A wire network of six cells at flux 1/3 per square

1 · ·
2 3 4
5 6 ·

Equal digits mark the unit squares of one cell, and thin wires follow the cells' outlines. With f = 1/3 flux quanta per square, bound the lowest eigenvalue λ of (−i d/ds − a)², where a is the vector potential along a wire and junctions are Kirchhoff. In a superconductor, λ sets the Little–Parks shift of Tc.

Bounds are rounded outwards (lower ones down, upper ones up). Percentages come from the printed bounds.

From the picture's lower left corner, the junctions are at A(0, 2), B(1, 2), C(2, 2), D(0, 1), E(1, 1), F(2, 1), G(1, 0). A ring of length P whose flux is δ from an integer costs at least (2πδ/P)². Share out each wire's kinetic energy among rings:

cells enclosed | wires | P | flux | level | share | share×level ≥
1 | AB AB′ | 4 | 1/3 | π²/36 | 1/2 | 0.137
2 | AB AD BE DE | 4 | 1/3 | π²/36 | 1/2 | 0.137
3 | BC BE CF EF | 4 | 1/3 | π²/36 | 1/2 | 0.137
4 | CF CF′ | 4 | 1/3 | π²/36 | 1/2 | 0.137
5 | DE DG EG | 4 | 1/3 | π²/36 | 1/2 | 0.137
6 | EF EG FG | 4 | 1/3 | π²/36 | 1/2 | 0.137

No wire's shares may exceed 1 in all, and each wire collects share×level from every ring through it. The phase θ is for later.

wire | cells beside it | ℓ | θ = 2πf∫x dy | share used | cost per probability
AB | 1, 2 | 1 | 0 | 1 | 0.137 + 0.137 = 0.274
AB′ | 1 | 3 | −2π/3 | 1/2 | 0.137
AD | 2 | 1 | 0 | 1/2 | 0.137
BC | 3 | 1 | 0 | 1/2 | 0.137
BE | 2, 3 | 1 | −2π/3 | 1 | 0.137 + 0.137 = 0.274
CF | 3, 4 | 1 | −4π/3 | 1 | 0.137 + 0.137 = 0.274
CF′ | 4 | 3 | −2π | 1/2 | 0.137
DE | 2, 5 | 1 | 0 | 1 | 0.137 + 0.137 = 0.274
DG | 5 | 2 | 0 | 1/2 | 0.137
EF | 3, 6 | 1 | 0 | 1 | 0.137 + 0.137 = 0.274
EG | 5, 6 | 1 | −2π/3 | 1 | 0.137 + 0.137 = 0.274
FG | 6 | 2 | −4π/3 | 1/2 | 0.137

The cheapest wire bounds the whole, so λ ≥ 0.137, set by AB′, AD, BC, CF′, DG and FG. From above, London's trial state has constant modulus. If its phase winds (0, 0, 1, 0, 0, 0) times around the cells, its loop currents 2πj obey Kirchhoff's equations, with lengths as resistances and winding − flux as the source:

4j₁ − j₂ = −1/3
−j₁ + 4j₂ − j₃ − j₅ = −1/3
−j₂ + 4j₃ − j₄ − j₆ = 1 − 1/3
−j₃ + 4j₄ = −1/3
−j₂ + 4j₅ − j₆ = −1/3
−j₃ − j₅ + 4j₆ = −1/3

Thus j ≈ (−0.11368, −0.12138, 0.09840, −0.05873, −0.13692, −0.09296), and Σj×(right side) ≈ 0.24016. Times 4π², over the total length 18, this gives λ ≤ 0.5268. The windings (0, 0, 1, 0, 1, 0) give the next-lowest value, 0.5711.

Solving on each wire gives an exact count. The levels below k² number Σ⌊kℓ/π⌋ plus the negative pivots of the Hermitian matrix with diagonal Σ cot kℓ and off-diagonals −Σexp(iθ)/sin kℓ.

Here every kℓ is below π, so only the pivots count.

k | pivots, A to G | count
0.6453 | 2.27, 2.67, 1.24, 0.944, 2.93, 0.057, 0.035 | 0
0.6454 | 2.27, 2.66, 1.24, 0.942, 2.93, 0.052, −0.0017 | 1

The count gives 0.41641 ≤ λ ≤ 0.41655. The rings reach 33% of that upper bound, and London's exceeds it by 26%.

The three methods at this and other fields:

flux f | rings' bound, best shares | λ | London's bound | windings
1/20 | 0.0107 | 0.0177 to 0.0178 | 0.0178 | (0, 0, 0, 0, 0, 0)
1/10 | 0.0429 | 0.0702 to 0.0703 | 0.0711 | (0, 0, 0, 0, 0, 0)
1/5 | 0.117 | 0.254 to 0.255 | 0.285 | (0, 0, 0, 0, 0, 0)
3/10 | 0.156 | 0.370 to 0.371 | 0.473 | (0, 0, 1, 0, 0, 0)
1/3 | 0.140 | 0.41641 to 0.41655 | 0.527 | (0, 0, 1, 0, 0, 0)
2/5 | 0.219 | 0.436 to 0.437 | 0.566 | (0, 0, 1, 0, 1, 0)
1/2 | 0.308 | 0.482 to 0.483 | 0.567 | (0, 1, 0, 1, 0, 1)